Weighted cluster bounds for the Hubbard model on a chain with four-rings, pentagons and four sites per cell at n = 5/4

Spin-½ electrons move on an infinite one-dimensional lattice with sites A, B, C and D in each cell. Each cell's bonds, with the far end's cell offset in brackets, are of four types:
  α: A–D
  β: B–D, C–D
  γ: B–D(1), D–C(1)
  δ: C–B(1)
Coordination numbers are 1 for A, 3 for B and C, and 5 for D.

  H = −Σ_bonds t T_ij + Σ_sites U d_i,

with T_ij = Σ_σ (c†_iσ c_jσ + h.c.), n_i = n_i↑ + n_i↓ and d_i = n_i↑ n_i↓. Here t = 1 and U = 4. There are n = 5/4 electrons per site, or 5 per cell, and e is the ground-state energy per site. How well do clusters of 2 to 8 sites, and stars, bound e from below?

Bounds are rounded outwards (lower ones down, upper ones up), and levels are rounded down unless marked “about”. Unless stated otherwise, gaps and percentages come from the printed numbers.

Single bonds. Sharing each site's terms equally among its bonds writes H − μ Σ n_i, with μ = 5.4, as a sum of two-site operators h.
  α, 1 per cell (1 = A, 2 = D): h = −T_12 + 4 d_1 + 0.8 d_2 − 5.4 n_1 − 1.08 n_2. With N = 0 to 4 electrons the lowest levels are 0, −5.6203, −8.2005, −7.32 − 0.04√821 ≥ −8.4662 and −8.16.
  β, 2 per cell (1 = B, 2 = D): h = −T_12 + (4/3) d_1 + 0.8 d_2 − 1.8 n_1 − 1.08 n_2. The levels are 0, −1.44 − 0.04√706 ≥ −2.5029, −4.4459, −4.2577 and −272/75.
  γ, 2 per cell (1 = B, 2 = D): the same h as β.
  δ, 1 per cell (1 = C, 2 = B): h = −T_12 + (4/3)(d_1 + d_2) − 1.8(n_1 + n_2). The levels are 0, −2.8, −44/15 − (2/3)√10 ≥ −5.0416, −76/15 and −68/15.
A cell has ⟨Σ n_i⟩ = 5, so e ≥ [−8.4662 + 2 × (−4.4459) + 2 × (−4.4459) − 5.0667 + 5.4 × 5]/4 ≥ −1.0792.

Stars. Give each site its own terms, with μ = 3.5, and half of each of its bonds. Its neighbours then enter through a single orbital 2, with hopping ½√(Σt²).
  A: Σt² = 1², so h = −0.5 T_12 + 4 d_1 − 3.5 n_1, with lowest levels 0, −1.75 − 0.25√53 ≥ −3.5701, −4.0838, −3.25 − 0.25√5 ≥ −3.8091 and −3 for N = 0 to 4.
  B and C: Σt² = 3 × 1², so h = −√0.75 T_12 + 4 d_1 − 3.5 n_1, with lowest levels 0, −1.75 − 0.25√61 ≥ −3.7026, −4.7010, −3.25 − 0.25√13 ≥ −4.1514 and −3 for N = 0 to 4.
  D: Σt² = 5 × 1², so h = −√1.25 T_12 + 4 d_1 − 3.5 n_1, with lowest levels 0, −1.75 − 0.25√69 ≥ −3.8267, −5.1490, −3.25 − 0.25√21 ≥ −4.3957 and −3 for N = 0 to 4.
So e ≥ [−4.0838 + 2 × (−4.7010) − 5.1490 + 3.5 × 5]/4 = −0.2837.

Upper bounds come from trial states. Uncorrelated sites, filled at random so as to minimize just the on-site terms, have energy 1. A Hartree–Fock state (local spins up to 0.41, a net spin of 0.11 per site) gives e ≤ 0.1561. Matrix-product states of bond dimension 16, 40 and 100 give e ≤ 0.1419, 0.0912 and 0.0688. A gap is the distance from a lower bound to 0.0688, relative to the energy 1 − 0.0688 = 0.9312 gained over the uncorrelated sites.

Anderson's clusters. Averaging a ground state over the lattice's symmetries keeps its energy and gives equivalent terms equal means. The equivalent sites are B ~ C. So if a cluster operator h has the same total coefficient, for each type of term, as one cell of H − μ Σ n_i, then 4e − 5μ = ⟨h⟩, which is at least the lowest level λ of h over all sectors of particle number and Sᶻ. Each bound has its own best μ, and a cluster's means refer to a mixture of the lowest states of h with the right density. Several clusters (I, II, …) may share h, and then their λ add. In equal sharing, each of them counts once for every symmetric copy that it has per cell. The table gives the lower bound on e when each total is shared equally, and when the shares are optimized. Sites are named by position, so B1 is site B of cell 1.
row | sites | shape | bonds | largest sector | equal weights | optimized | gap | seconds
(a) | A0 B0 D0; C0 B1 D2 | path; path | 1α 1β; 1γ 1δ | 9 | −0.7787 | −0.7309 | 86% | 0.2
(b) | A0 B0 D0 C1; A0 C0 D0 B1 | star; path | 1α 1β 1γ; 1α 1β 1δ | 36 | −0.5977 | −0.4855 | 60% | 0.3
(c) | C0 B1 D1 D2; A0 C0 D0 B1 | star; path | 1β 1γ 1δ; 1α 1β 1δ | 36 | −0.6252 | −0.4278 | 53% | 0.3
(d) | A0 C0 D0 B1 C1 | tree | 1α 1β 1γ 1δ | 100 | −0.4098 | −0.3911 | 49% | 0.2
(e) | C0 A1 B1 D1 D2 | tree | 1α 1β 1γ 1δ | 100 | −0.4300 | −0.3543 | 45% | 0.2
(f) | A0 B0 C0 D0 B1 D1 | 5-ring, one dangling site | 1α 3β 1γ 1δ | 400 | −0.5020 | −0.4692 | 58% | 0.4
(g) | A0 D0 A1 C1 D1 B2 | tree | 2α 1β 1γ 1δ | 400 | −0.3844 | −0.3181 | 42% | 0.5
(h) | A0 B0 C0 D0 B1 C1 D1 | 4-ring, two 5-rings, one dangling site | 1α 4β 2γ 1δ | 1225 | −0.2927 | −0.2390 | 33% | 2
(i) | C0 A1 B1 D1 C2 D2 B3 | 4-ring, three dangling sites | 1α 2β 2γ 2δ | 1225 | −0.1998 | −0.1499 | 23% | 2
(j) | A0 B0 C0 D0 A1 B1 C1 D1 | 4-ring, two 5-rings, two dangling sites | 2α 4β 2γ 1δ | 4900 | −0.2628 | −0.2110 | 30% | 8
With equal weights (f) and (j) each lose to some smaller cluster. Optimized, (i) with 7 sites beats every equal-weight row. At equal size, optimized (g) beats (f) and (i) beats (h) despite having fewer bonds.

Number the sites as listed, from 1. Row (a) has bonds α 13, β 23 in I and γ 23, δ 12 in II. Its optimized weights, at μ = 3.53, round to
  h on I = −T_13 − 2 T_23 + 4 d_1 + 2.84 d_2 + 2.65 d_3 − 3.53 n_1 − 2.42 n_2 − 2.17 n_3.
  h on II = −2 T_23 − T_12 + 0.55 d_1 + 4.61 d_2 + 1.35 d_3 − 0.28 n_1 − 4.36 n_2 − 1.36 n_3.
With 0, 1, 2, … electrons the lowest levels are about 0.00, −4.73, −8.79, −11.237, −11.240, −9.44, −6.75 on I; 0.00, −5.51, −8.95, −9.334, −9.333, −7.88, −5.49 on II. The proved minima give e ≥ [−11.2405 − 9.3342 + 3.53 × 5]/4 ≥ −0.7312. A separate certificate, not shown, has less rounded coefficients, and its own minima over all particle numbers give −0.7309.

Row (e) has bonds α 24, β 34, γ 35, δ 13. Its optimized weights, at μ = 3.73, round to
  h = −T_24 − 2 T_34 − 2 T_35 − T_13 + 4 d_2 + 0.11 d_1 + 7.89 d_3 + 2.54 d_4 + 1.46 d_5 − 3.73 n_2 − 0.1 n_1 − 7.36 n_3 − 2.62 n_4 − 1.11 n_5.
The levels are about 0.00, −8.69, −13.98, −17.64, −19.69, −19.99, −20.066, −20.069, −19.43, −17.24, −13.84. The proved minimum gives e ≥ [−20.0688 + 3.73 × 5]/4 = −0.3547. A separate certificate with less rounded coefficients gives −0.3543.

Row (g) has bonds α 12 35, β 45, γ 24, δ 46. Its optimized weights, at μ = 3.84, round to
  h = −0.5 T_12 − 0.5 T_35 − 2 T_45 − 2 T_24 − T_46 + 2 d_1 + 2 d_3 + 7.83 d_4 + 0.17 d_6 + 2 d_2 + 2 d_5 − 1.92 n_1 − 1.92 n_3 − 7.57 n_4 − 0.11 n_6 − 1.92 n_2 − 1.92 n_5.
The levels are about 0.00, −8.85, −13.84, −16.12, −18.18, −19.73, −20.37, −20.471, −20.474, −20.30, −19.92, −17.93, −14.72. The proved minimum gives e ≥ [−20.4738 + 3.84 × 5]/4 ≥ −0.3185. A separate certificate with less rounded coefficients gives −0.3181.

Row (i) has bonds α 24, β 34 56, γ 36 45, δ 13 57. In its certificate, at μ = 3.57, h is the sum over rows of the coefficient times the average of the operators.
operators | equal share | mean at equal shares (uncertified) | optimized coefficient, rounded
T_ij on β bonds, total −2:
  T_34 | 1/2 | 0.80 | −1.23
  T_56 | 1/2 | 1.00 | −0.77
T_ij on γ bonds, total −2:
  T_36 | 1/2 | 1.00 | −0.77
  T_45 | 1/2 | 0.80 | −1.23
T_ij on δ bonds, total −1:
  T_13 | 1/2 | 0.98 | −0.5
  T_57 | 1/2 | 0.98 | −0.5
d_i on B and C, total 8:
  d_1 | 1/4 | 0.25 | 0.51
  d_3 | 1/4 | 0.34 | 3.49
  d_5 | 1/4 | 0.34 | 3.49
  d_7 | 1/4 | 0.25 | 0.51
d_i on D, total 4:
  d_4 | 1/2 | 0.33 | 3.04
  d_6 | 1/2 | 0.37 | 0.96
n_i on B and C, total −7.14:
  n_1 | 1/4 | 1.23 | −0.53
  n_3 | 1/4 | 1.25 | −3.04
  n_5 | 1/4 | 1.25 | −3.04
  n_7 | 1/4 | 1.23 | −0.53
n_i on D, total −3.57:
  n_4 | 1/2 | 1.23 | −2.84
  n_6 | 1/2 | 1.30 | −0.73
The terms that leave no choice add −T_24 + 4 d_2 − 3.57 n_2.
The levels are about 0.00, −5.16, −9.73, −12.97, −15.39, −16.70, −17.76, −18.22, −18.450, −18.449, −18.28, −17.91, −17.26, −15.16, −12.56. The proved minimum gives e ≥ [−18.4505 + 3.57 × 5]/4 ≥ −0.1502. A separate certificate with less rounded coefficients gives −0.1499. Equal weights let ⟨T_36⟩ exceed ⟨T_45⟩ by 0.20, and the optimum brings both to about 0.87.

Reweighting (i) gains 0.0499, or 19% of its gap at equal weights. By the unrounded bounds of separate runs, reweighting only T_ij gives 13% of that gain, only d_i gives 5% and only n_i gives 2%. Reweighting all but T_ij gives 72%, all but d_i gives 22% and all but n_i gives 21%.

The gap 0.2187 of (i) splits among the terms of H by the difference of their uncertified means:
term | coefficient per site | mean in the bound | in the best trial state | part of the gap
T_ij on α bonds | −0.25 | 1.007 | 0.817 | 0.048
T_ij on β bonds | −0.5 | 0.874 | 0.784 | 0.045
T_ij on γ bonds | −0.5 | 0.874 | 0.605 | 0.135
T_ij on δ bonds | −0.25 | 1.076 | 0.939 | 0.034
d_i on A | 1 | 0.269 | 0.168 | −0.101
d_i on B and C | 2 | 0.318 | 0.351 | 0.066
d_i on D | 1 | 0.340 | 0.332 | −0.008

Result: −0.1499 ≤ e ≤ 0.0688, a gap of 23%. The lower bound comes from the separate certificate for row (i). The best mean-field energy found, 0.1561, is too high by 0.0873 to 0.3060.